The best order of 5 unequal ions in a linear harmonic trap

5 classical particles move on the x axis: 2 of kind A (charge q = 1, trap energy 0.5x²), 2 of kind B (charge q = 2, trap energy x²) and 1 of kind C (charge q = 4, trap energy 2x²). A pair at distance r adds qq′/r. Find the order in the ground state, and enclose its energy E₀.

Bounds, including the cost of other orders, are rounded outwards (lower ones down, upper ones up), and the closest rival's energy down and its slack up. Percentages come from the printed bounds.

Clusters first. Write each trap energy as kx²/2. The k total 10, so Lagrange's identity bounds the trap energy below by Σ_pairs kk′r²/20, and each pair can be minimized alone.
pair | number | energy | best r | minimum
AA | 1 | (1/20)r² + 1/r | 2.154 | 0.6962
AB | 4 | (1/10)r² + 2/r | 2.154 | 1.3925
AC | 2 | (1/5)r² + 4/r | 2.154 | 2.7850
BB | 1 | (1/5)r² + 4/r | 2.154 | 2.7850
BC | 2 | (2/5)r² + 8/r | 2.154 | 5.5699
So E₀ ≥ 25.76. The sum of a triple's three such pair energies has the minimum (certified as below) ABA 3.795 (×2), ACA 6.639 (×1), ABB 6.120 (×2), ACB 10.431 (×4), BCB 15.182 (×1). Each pair lies in 3 triples, and dividing the total by 3 gives E₀ ≥ 27.79. The 5 clusters of 4, divided by 3, give 29.65.

In a fixed order each pair energy is convex in x′ − x, so it lies above its tangent at trial positions, a constant force qq′/r². The particles then decouple. With G the net force on one from the others, minimizing kx²/2 − Gx gives E ≥ E_trial − Σ (kx − G)²/(2k) for that whole order. Take ABCBA at −2.5, −1.4, 0, 1.4, 2.5. For each later particle, a row gives the distance, the pair energy and the force on that particle.
A₁ | 1.1, 1.818, 1.653 | 2.5, 1.6, 0.64 | 3.9, 0.513, 0.131 | 5, 0.2, 0.04
B₂ | 1.4, 5.714, 4.082 | 2.8, 1.429, 0.51 | 3.9, 0.513, 0.131
C₃ | 1.4, 5.714, 4.082 | 2.5, 1.6, 0.64
B₄ | 1.1, 1.818, 1.653
particle | G | kx | slack
A₁ | −2.464 | −2.5 | 0.00065
B₂ | −3.07 | −2.8 | 0.018
C₃ | 0 | 0 | 0
B₄ | 3.07 | 2.8 | 0.018
A₅ | 2.464 | 2.5 | 0.00065
The rows' pair energies sum to 4.131 + 7.656 + 7.314 + 1.818, and the trap adds 10.170. The minimum for ABCBA is therefore in [31.051, 31.090].

trial for ABCBA | lower | upper | gap/E₀
equal spacing 1.3 from −2.6, matched to the equilibrium | 29.5 | 31.4 | 6.1%
equilibrium rounded to 0.1 | 31.051 | 31.090 | 0.13%
equilibrium rounded to 0.01 | 31.0816 | 31.0827 | 0.0035%
equilibrium rounded to 0.001 | 31.0825179 | 31.0825204 | 8.0×10⁻⁶%
Measured from the final upper bound, the cluster bounds leave 17%, 11% and 4.6%.

The closest rival, AACBB, taken at −2.55, −1.69, −0.46, 0.92, 2.12, has the unbalanced forces 0.024, −0.033, −0.003, 0.043, −0.031, so it can't go below its energy less its slack, 31.299 − 0.002 = 31.297. Certifying all 16 orders (up to reflection) at their equilibria, in interval arithmetic, took 0.04 s.
rank | order | spacings | E, at least
1 | ABCBA | 1.08, 1.43, 1.43, 1.08 | 31.0825199
2 | AACBB | 0.85, 1.23, 1.38, 1.20 | 31.298
3 | ABCAB | 1.08, 1.42, 1.17, 0.97 | 31.308
4 | ABBCA | 1.06, 1.10, 1.37, 1.42 | 31.334
5 | AABCB | 0.83, 0.92, 1.37, 1.54 | 31.362
6 | ABACB | 1.06, 0.89, 1.13, 1.53 | 31.443
7 | BACAB | 0.97, 1.17, 1.17, 0.97 | 31.536
8 | ACBAB | 1.42, 1.36, 0.87, 0.94 | 31.604
9 | ACABB | 1.42, 1.13, 0.86, 1.17 | 31.635
10 | BAACB | 0.93, 0.68, 1.11, 1.53 | 31.736
11 | AABBC | 0.82, 0.91, 1.05, 1.39 | 31.979
12 | ABBAC | 1.06, 1.08, 0.85, 1.15 | 32.072
13 | ABABC | 1.05, 0.86, 0.84, 1.38 | 32.10
14 | BABAC | 0.93, 0.85, 0.84, 1.14 | 32.35
15 | BAABC | 0.91, 0.66, 0.82, 1.37 | 32.41
16 | BBAAC | 1.15, 0.82, 0.65, 1.12 | 32.45
The first equilibrium's energy is at most 31.0825200. So 31.0825199 ≤ E₀ ≤ 31.0825200, and the ground state is ABCBA. Any inequivalent order costs at least 0.21 more, about 0.68% of E₀.